Exactly solvable pieces for the spin-3/2 Heisenberg model on a modulated body-centred cubic lattice, J = (1, 1/2, 1, 1/3)

Spins 3/2 sit on an infinite body-centred cubic lattice with a periodic pattern of couplings. Its 3D cell has four sites (A1, A2, B1, B2), and B1(−1,−1,0) is B1 shifted by (−1,−1,0) cells. Each cell's 16 bonds form four symmetry classes:
class 1, J₁ = 1: A1–B1(−1,−1,0), A1–B2(−1,0,1), A2–B1, A2–B2 (making chains)
class 2, J₂ = 1/2: A1–B1, A1–B2, A2–B1(−1,0,−1), A2–B2(−1,1,0) (making chains)
class 3, J₃ = 1: A1–B1(0,−1,0), A1–B2(0,0,1), A2–B1(−1,0,0), A2–B2(−1,0,0) (making chains)
class 4, J₄ = 1/3: A1–B1(−1,0,0), A1–B2(−1,0,0), A2–B1(0,0,−1), A2–B2(0,1,0) (making chains)
H = Σ J Sᵢ·Sⱼ counts each bond once, with ħ = 1. Bound the ground-state energy per site, e.

Decimal bounds are rounded outwards (lower ones down, upper ones up). Gaps and percentages come from the printed numbers.

Let cₖ be the mean of ⟨S·S⟩ over class k. The classes have 1, 1, 1 and 1 bonds per site, so e = c₁ + (1/2)c₂ + c₃ + (1/3)c₄. An operator inequality on a small piece, averaged over its symmetry copies, constrains c₁, c₂, c₃ and c₄ in any state. Minimizing e under such constraints gives a lower bound. A piece's sites are numbered as listed, and a sum of spins shares its letter with its quantum number.

Single bonds allow −15/4 ≤ c₁, c₂, c₃, c₄ ≤ 9/4, so e ≥ −85/8, with the optimum c = (−15/4, −15/4, −15/4, −15/4).

Stars.
(a) On the four-arm star {A1, B1(0,−1,0), B2(0,0,1), B1(−1,−1,0), B2(−1,0,1)}, K = S₂+S₃+S₄+S₅ and T = S₁+K give S₁·K = (1/2)T(T+1) − (1/2)K(K+1) − 15/8, with minimum −21/2 at (K, T) = (6, 9/2) (next −9 at (5, 7/2), then −15/2 at (4, 5/2)). Its bonds 1–4, 1–5 (class 1) and 1–2, 1–3 (class 3) give 2c₁ + 2c₃ ≥ −21/2, which the last optimum's −15 violates.
(b) On the six-arm star {A1, B1, B2, B1(0,−1,0), B2(0,0,1), B1(−1,−1,0), B2(−1,0,1)}, K = S₂+…+S₇ and T = S₁+K give S₁·K = (1/2)T(T+1) − (1/2)K(K+1) − 15/8, with minimum −15 at (K, T) = (9, 15/2) (next −27/2 at (8, 13/2), then −12 at (7, 11/2)). Its bonds 1–6, 1–7 (class 1), 1–2, 1–3 (class 2) and 1–4, 1–5 (class 3) give 2c₁ + 2c₂ + 2c₃ ≥ −15, which the last optimum's −45/2 violates.
(c) The six-arm star {A1, B1(−1,0,0), B1(0,−1,0), B2(−1,0,0), B2(0,0,1), B1(−1,−1,0), B2(−1,0,1)} has the levels of (b). Its bonds 1–6, 1–7 (class 1), 1–3, 1–5 (class 3) and 1–2, 1–4 (class 4) give 2c₁ + 2c₃ + 2c₄ ≥ −15, which the last optimum's −45/2 violates.
By (a), (b) and (c), e = (1/12)(2c₁ + 2c₃) + (1/4)(2c₁ + 2c₂ + 2c₃) + (1/6)(2c₁ + 2c₃ + 2c₄) ≥ −7/8 − 15/4 − 5/2 = −57/8, now at c = (−3, −9/4, −9/4, −9/4).

Complete multipartite pieces.
(d) On the square {A1, A1(1,0,0), B1(0,−1,0), B2(0,0,1)} (opposite corners first), K = S₁+S₂, L = S₃+S₄ and T = K+L give K·L = (1/2)T(T+1) − (1/2)L(L+1) − (1/2)K(K+1), with minimum −12 at (K, L, T) = (3, 3, 0) (next −11 at (3, 3, 1)). Its bonds 2–3, 2–4 (class 1) and 1–3, 1–4 (class 3) give 2c₁ + 2c₃ ≥ −12, which the last optimum's −21/2 satisfies.
They gain nothing, as c = (−3, −9/4, −9/4, −9/4) still satisfies all 15 inequalities kept for these pieces. The others aren't listed here.

Trial states give upper bounds.
Put B1 and B2 down and A1 and A2 up in every cell. Then 4 of 4, 4 of 4, 4 of 4 and 4 of 4 bonds are antiparallel, so c = (−9/4, −9/4, −9/4, −9/4) and e ≤ −51/8 = −6.375.
On each antiparallel bond of class 1, 2 or 3, with i up and j down, now apply exp(−2iθ SˣᵢSʸⱼ), and write s = sin θ, u = cos θ. These gates commute, and a partner of spin S shortens a site's mean spin by u^(2S). Summing 2S over a site's partners gives m = 18. With g = uᵐ⁻¹, a gated bond's ⟨S·S⟩ is multiplied by gᵢgⱼ + s(gᵢ + gⱼ), and any other's by u^(2S) for each partner that its ends don't share:
  c₁ = −(9/4)u³⁴ − (9/2)su¹⁷
  c₂ = −(9/4)u³⁴ − (9/2)su¹⁷
  c₃ = −(9/4)u³⁴ − (9/2)su¹⁷
  c₄ = −(9/4)u³⁶
At s = 0.05, c ≈ (−2.3765, −2.3765, −2.3765, −2.1509) and e ≤ −6.6582.

Each row keeps the pieces above it, except in the last column. Gaps run from the exact fractions above to the −6.6582 of the gated state, relative to its magnitude.
pieces added | inequalities kept for these pieces (the strongest for each left side) | e ≥ | gap | e ≥ from these and single bonds
single bonds | 8 | −10.6250 | 60% | −10.6250
stars | 39 | −7.1250 | 7.0% | −7.1250
complete multipartite pieces | 15 | −7.1250 | 7.0% | −7.8750
The last column also rests on:
  2c₁ + c₂ + 2c₃ + c₄ ≥ −33/2, from equal weights on the complete bipartite graph of 2 + 3 sites {A1, A1(1,0,0), B1, B1(0,−1,0), B2(0,0,1)}
  2c₁ + 2c₂ + 2c₃ ≥ −33/2, from equal weights on the complete bipartite graph of 2 + 3 sites {B1, B2, A1, A2, A2(1,0,0)}
  for complete multipartite pieces, e = (1/12)(2c₁ + 2c₃) + (1/3)(2c₁ + c₂ + 2c₃ + c₄) + (1/12)(2c₁ + 2c₂ + 2c₃) ≥ −1 − 11/2 − 11/8 = −63/8
Of the inequalities kept in all rows together, 48 aren't printed above, as no bound in the table needs them.

So −7.1250 ≤ e ≤ −6.6582. The gated state leaves slack 0.9940 in (a), 0.7410 in (b) and 1.1922 in (c). Multiplied by 1/12, 1/4 and 1/6, that is 17.7%, 39.7% and 42.6% of the gap of 0.4668. With e ≤ −6.6582, single bonds and the lettered inequalities force c₁ ≤ 0.217; c₂ ≤ −1.316; c₃ ≤ 0.217; c₄ ≤ −0.849.

Varying J₄ alone also uses:
  2c₃ + 2c₄ ≥ −21/2, from equal weights on the four-arm star {A1, B1(−1,0,0), B1(0,−1,0), B2(−1,0,0), B2(0,0,1)}
  2c₁ + 2c₄ ≥ −21/2, from equal weights on the four-arm star {A1, B1(−1,0,0), B2(−1,0,0), B1(−1,−1,0), B2(−1,0,1)}
  2c₂ + 2c₃ + 2c₄ ≥ −15, from equal weights on the six-arm star {A1, B1, B2, B1(−1,0,0), B1(0,−1,0), B2(−1,0,0), B2(0,0,1)}
  2c₁ + 2c₂ + 2c₃ + 2c₄ ≥ −39/2, from equal weights on the eight-arm star {A1, B1, B2, B1(−1,0,0), B1(0,−1,0), B2(−1,0,0), B2(0,0,1), B1(−1,−1,0), B2(−1,0,1)}
The bound is then a broken line:
J₄ | optimal c | e ≥
0 to 1 | (−9/4, −9/4, −3, −9/4) | −51/8 − (9/4)J₄
1 to 2 | (−9/4, −9/4, −9/4, −3) | −45/8 − 3J₄